Squares of differential operators for a quartic dispersion

(a) On the line, with p = −i d/dx, let H = p⁴ + p² + x⁴ − (1/2)x². Enclose E₀, the infimum of ⟨H⟩.
(b) As in (a), with H = p⁴ + p² + 3x⁴ − (1/2)x².
(c) As in (a), with H = p⁴ + p² + 4x⁴ − (1/2)x².

Bounds are rounded outwards (lower ones down, upper ones up). Gaps and percentages come from the rounded numbers as printed.

(a) H is real, so take ψ real. Products are reduced by parts: ∫fψψ′ = −½∫f′ψ², ∫fψ′ψ″ = −½∫f′ψ′² and ∫fψψ″ = ∫(½f″ψ² − fψ′²).

The squares
  ‖ψ″ + (2/5)ψ‖² = ⟨p⁴ − (4/5)p² + 4/25⟩
  ‖x²ψ − (4/5)ψ‖² = ⟨x⁴ − (8/5)x² + 16/25⟩
  (9/5)‖ψ′ + (7/9)xψ‖² = ⟨(9/5)p² + (49/45)x² − 7/5⟩
  (1/90)‖xψ‖² = ⟨(1/90)x²⟩
add up to ⟨H − 3/5⟩, so E₀ ≥ 3/5 = 0.6.

Mixing xψ′ into the squares does better:
  ‖ψ″ + x²ψ + (7/5)xψ′ + (11/20)ψ‖² = ⟨p⁴ − (1/25)px²p − (5/2)p² + x⁴ − (31/10)x² + 613/400⟩
  (1/25)‖xψ′ + (3/4)ψ‖² = ⟨(1/25)px²p − 3/400⟩
  (7/2)‖ψ′ + (6/7)xψ‖² = ⟨(7/2)p² + (18/7)x² − 3⟩
  (1/35)‖xψ‖² = ⟨(1/35)x²⟩
These add up to ⟨H − 59/40⟩, so E₀ ≥ 59/40 = 1.475.

The state e^(−x²/2) has ⟨p⁴⟩ = 3/4, ⟨p²⟩ = 1/2, ⟨x⁴⟩ = 3/4 and ⟨x²⟩ = 1/2, so E₀ ≤ 3/4 + 1/2 + 3/4 − 1/4 = 7/4 = 1.75.

The state (1 + x²/3)e^(−2x²/3) has ⟨p⁴⟩ = 140/249, ⟨p²⟩ = 110/249, ⟨x⁴⟩ = 4833/5312 and ⟨x²⟩ = 381/664, so E₀ ≤ 140/249 + 110/249 + 4833/5312 − 381/1328 = 25927/15936 < 1.627.

So 1.475 ≤ E₀ ≤ 1.627, a gap of 9.2% of the height above the least value of H's Weyl symbol (1.66). Numerically (uncertified) E₀ ≈ 1.5993. On the same scale the lower bounds 0.600 and 1.475 miss it by 60% and 7.5%, and the upper bounds 1.750 and 1.627 by 9.1% and 1.7%.

(b) The squares
  ‖ψ″ + (1/2)ψ‖² = ⟨p⁴ − p² + 1/4⟩
  3‖x²ψ − (5/12)ψ‖² = ⟨3x⁴ − (5/2)x² + 25/48⟩
  2‖ψ′ + xψ‖² = ⟨2p² + 2x² − 2⟩
add up to ⟨H − 59/48⟩, so E₀ ≥ 59/48 > 1.229.

Mixing xψ′ into the squares does better:
  ‖ψ″ + (43/25)x²ψ + (46/25)xψ′ + (4/5)ψ‖² = ⟨p⁴ − (34/625)px²p − (86/25)p² + (1849/625)x⁴ − (4214/625)x² + 326/125⟩
  (26/625)‖x²ψ + (11/13)xψ′ − (5/13)ψ‖² = ⟨(242/8125)px²p + (26/625)x⁴ − (86/625)x² + 32/1625⟩
  (8/325)‖xψ′ + (7/8)ψ‖² = ⟨(8/325)px²p − 7/2600⟩
  (111/25)‖ψ′ + (133/111)xψ‖² = ⟨(111/25)p² + (17689/2775)x² − 133/25⟩
  (31/5550)‖xψ‖² = ⟨(31/5550)x²⟩
These add up to ⟨H − 539/200⟩, so E₀ ≥ 539/200 = 2.695.

The state e^(−2x²/3) has ⟨p⁴⟩ = 4/3, ⟨p²⟩ = 2/3, ⟨x⁴⟩ = 27/64 and ⟨x²⟩ = 3/8, so E₀ ≤ 4/3 + 2/3 + 81/64 − 3/16 = 197/64 < 3.079.

The state (1 + x²/3)e^(−5x²/6) has ⟨p⁴⟩ = 1475/1476, ⟨p²⟩ = 145/246, ⟨x⁴⟩ = 423/820 and ⟨x²⟩ = 35/82, so E₀ ≤ 1475/1476 + 145/246 + 1269/820 − 35/164 = 21571/7380 < 2.923.

So 2.695 ≤ E₀ ≤ 2.923, a gap of 7.9% of the height above the least value of H's Weyl symbol (2.88). Numerically (uncertified) E₀ ≈ 2.8564. On the same scale the lower bounds 1.229 and 2.695 miss it by 57% and 5.6%, and the upper bounds 3.079 and 2.923 by 7.7% and 2.3%.

(c) The squares
  ‖ψ″ + (3/4)ψ‖² = ⟨p⁴ − (3/2)p² + 9/16⟩
  4‖x²ψ − (3/8)ψ‖² = ⟨4x⁴ − 3x² + 9/16⟩
  (5/2)‖ψ′ + xψ‖² = ⟨(5/2)p² + (5/2)x² − 5/2⟩
add up to ⟨H − 11/8⟩, so E₀ ≥ 11/8 = 1.375.

Mixing xψ′ into the squares does better:
  ‖ψ″ + 2x²ψ + 2xψ′ + (5/6)ψ‖² = ⟨p⁴ − (11/3)p² + 4x⁴ − (26/3)x² + 109/36⟩
  (14/3)‖ψ′ + (37/28)xψ‖² = ⟨(14/3)p² + (1369/168)x² − 37/6⟩
  (1/56)‖xψ‖² = ⟨(1/56)x²⟩
These add up to ⟨H − 113/36⟩, so E₀ ≥ 113/36 > 3.138.

The state e^(−3x²/4) has ⟨p⁴⟩ = 27/16, ⟨p²⟩ = 3/4, ⟨x⁴⟩ = 1/3 and ⟨x²⟩ = 1/3, so E₀ ≤ 27/16 + 3/4 + 4/3 − 1/6 = 173/48 < 3.605.

The state (1 + x²/2)e^(−x²) has ⟨p⁴⟩ = 105/83, ⟨p²⟩ = 55/83, ⟨x⁴⟩ = 537/1328 and ⟨x²⟩ = 127/332, so E₀ ≤ 105/83 + 55/83 + 537/332 − 127/664 = 2227/664 < 3.354.

So 3.138 ≤ E₀ ≤ 3.354, a gap of 6.5% of the height above the least value of H's Weyl symbol (3.31). Numerically (uncertified) E₀ ≈ 3.2959. On the same scale the lower bounds 1.375 and 3.138 miss it by 58% and 4.8%, and the upper bounds 3.605 and 3.354 by 9.3% and 1.8%.